A Peierls distortion of the Hubbard model with exchange on a chain with four-rings and four sites per cell at n = 1

Spin-½ electrons move on an infinite one-dimensional lattice with sites A, B, C and D in each cell. Each cell's bonds, with the far end's cell offset in brackets, are of two types:
  α: A–C, B–C, A–C(1), B–C(1)
  β: A–D, B–D
Coordination numbers are 3 for A and B, 4 for C, and 2 for D.

  H = Σ_bonds [−t T_ij + J S_i·S_j] + Σ_sites (U/2) q_i²,

with T_ij = Σ_σ (c†_iσ c_jσ + h.c.), q_i = n_i − 1 and S_i the spin at i. Here t = 1, J = −1 and U = 2. There is n = 1 electron per site, and e is the ground-state energy per site. A static distortion multiplies t by 1 + u on A–D, and by 1 − u on B–D, at an elastic cost Ku² per site, with |u| ≤ 1. For which K does the minimum of Φ = e(u) + Ku² provably lie at u ≠ 0, and where?

Bounds on e, Φ and |u| are rounded outwards (lower ones down, upper ones up), and the limits on K down. Gaps come from the printed numbers.

Lower bounds come from Anderson's argument. In a symmetry-averaged state equivalent terms have equal means, so one cell of H has the same mean as any cluster operator h with the same total coefficient for each type of term. That mean is at least the lowest level of h over all particle numbers. The equivalent sites are A ~ B. At u ≠ 0 only the symmetries that keep the distortion count, so some types split. The coefficients are optimized on the sites A0 B0 C0 D0, and then on A0 B0 C0 D0 A1 B1 C1, there with T_ij and S_i·S_j allowed on further pairs, in 2 s a point. Sites are named by position, so B1 is site B of cell 1. Upper bounds are from matrix-product states of bond dimension up to 56. The gap between the two is given relative to the energy 0.825 that the undistorted trial state gains over uncorrelated sites, filled at random so as to minimize just the on-site terms. These have energy 0.

At u = 0, with sites numbered from 1 as listed, the coefficients on four sites round to
  h = −4(T_13 + T_23)/2 − 2(T_14 + T_24)/2 − 4(S_1·S_3 + S_2·S_3)/2 − 2(S_1·S_4 + S_2·S_4)/2 + 2(q_1² + q_2²)/2 + q_3² + q_4².
With 0, 1, 2, … electrons the lowest levels are about 4.00, −0.16, −3.18, −3.82, −4.542, −3.82, −3.18, −0.16, 4.00. The proved minimum gives e ≥ −4.5416/4 ≥ −1.136.

At u = 0.5, the coefficients on four sites round to
  h = −2 T_13 − 1.5 T_14 − 2 T_23 − 0.5 T_24 − 2 S_1·S_3 − S_1·S_4 − 2 S_2·S_3 − S_2·S_4 + q_1² + q_2² + q_3² + q_4².
The levels are about 4.00, −0.18, −3.21, −4.40, −4.602, −4.40, −3.21, −0.18, 4.00. The proved minimum gives e ≥ −4.6016/4 ≥ −1.151.

The table's other lower bounds, including all those on 7 sites, come from separate certificates that are not shown. Unless stated otherwise, what follows uses the better lower bound in each row.
u | lower bound, 4 sites | lower bound, 7 sites | upper bound | gap
0 | −1.136 | −0.875 | −0.825 | 6.1%
0.1 | −1.136 | −0.876 | – | –
0.2 | −1.138 | −0.878 | −0.833 | 5.5%
0.3 | −1.140 | −0.882 | −0.843 | 4.7%
0.4 | −1.144 | −0.888 | −0.856 | 3.9%
0.5 | −1.151 | −0.903 | −0.872 | 3.8%
0.6 | −1.214 | −0.941 | −0.896 | 5.5%
0.8 | −1.343 | −1.062 | −1.009 | 6.4%
1 | −1.474 | −1.188 | – | –

The lattice distorts if some trial state has Φ below the lower bound at u = 0:
  u = 0.2: −0.833 is too high
  u = 0.3: −0.843 is too high
  u = 0.4: −0.856 is too high
  u = 0.5: −0.872 is too high
  u = 0.6: (−0.875 + 0.896)/0.6² proves it for K < 0.058
  u = 0.8: (−0.875 + 1.009)/0.8² proves it for K < 0.209
So u ≠ 0 for every K < 0.209. The bound from four sites would prove nothing. If the trial energy at u = 0 were exact, the limit would be 0.287.

A symmetry reverses u, and e is concave in u since H is linear in it. So between grid points e lies above the chords of the lower bounds. At K = 0.17 the best trial state has Φ ≤ −1.009 + 0.17 × 0.8² ≤ −0.900.
range of u | slope of the chord | Φ is at least | verdict
0 to 0.1 | −0.01 | −0.876 | excluded
0.1 to 0.2 | −0.02 | −0.875 | excluded
0.2 to 0.3 | −0.04 | −0.872 | excluded
0.3 to 0.4 | −0.06 | −0.867 | excluded
0.4 to 0.5 | −0.15 | −0.862 | excluded
0.5 to 0.6 | −0.38 | −0.880 | excluded
0.6 to 0.8 | −0.605 | −0.954 | possible
0.8 to 1 | −0.63 | −1.018 | possible
Solving for the crossings, and rounding outwards, leaves 0.65 ≤ |u| ≤ 1.

At K = 0.12, u = 0.8 gives Φ ≤ −0.932, which leaves 0.67 ≤ |u| ≤ 1. At K = 0.3, u = 0 gives Φ ≤ −0.825, which leaves every u. At K = 1, u = 0 gives Φ ≤ −0.825, which leaves |u| ≤ 0.24.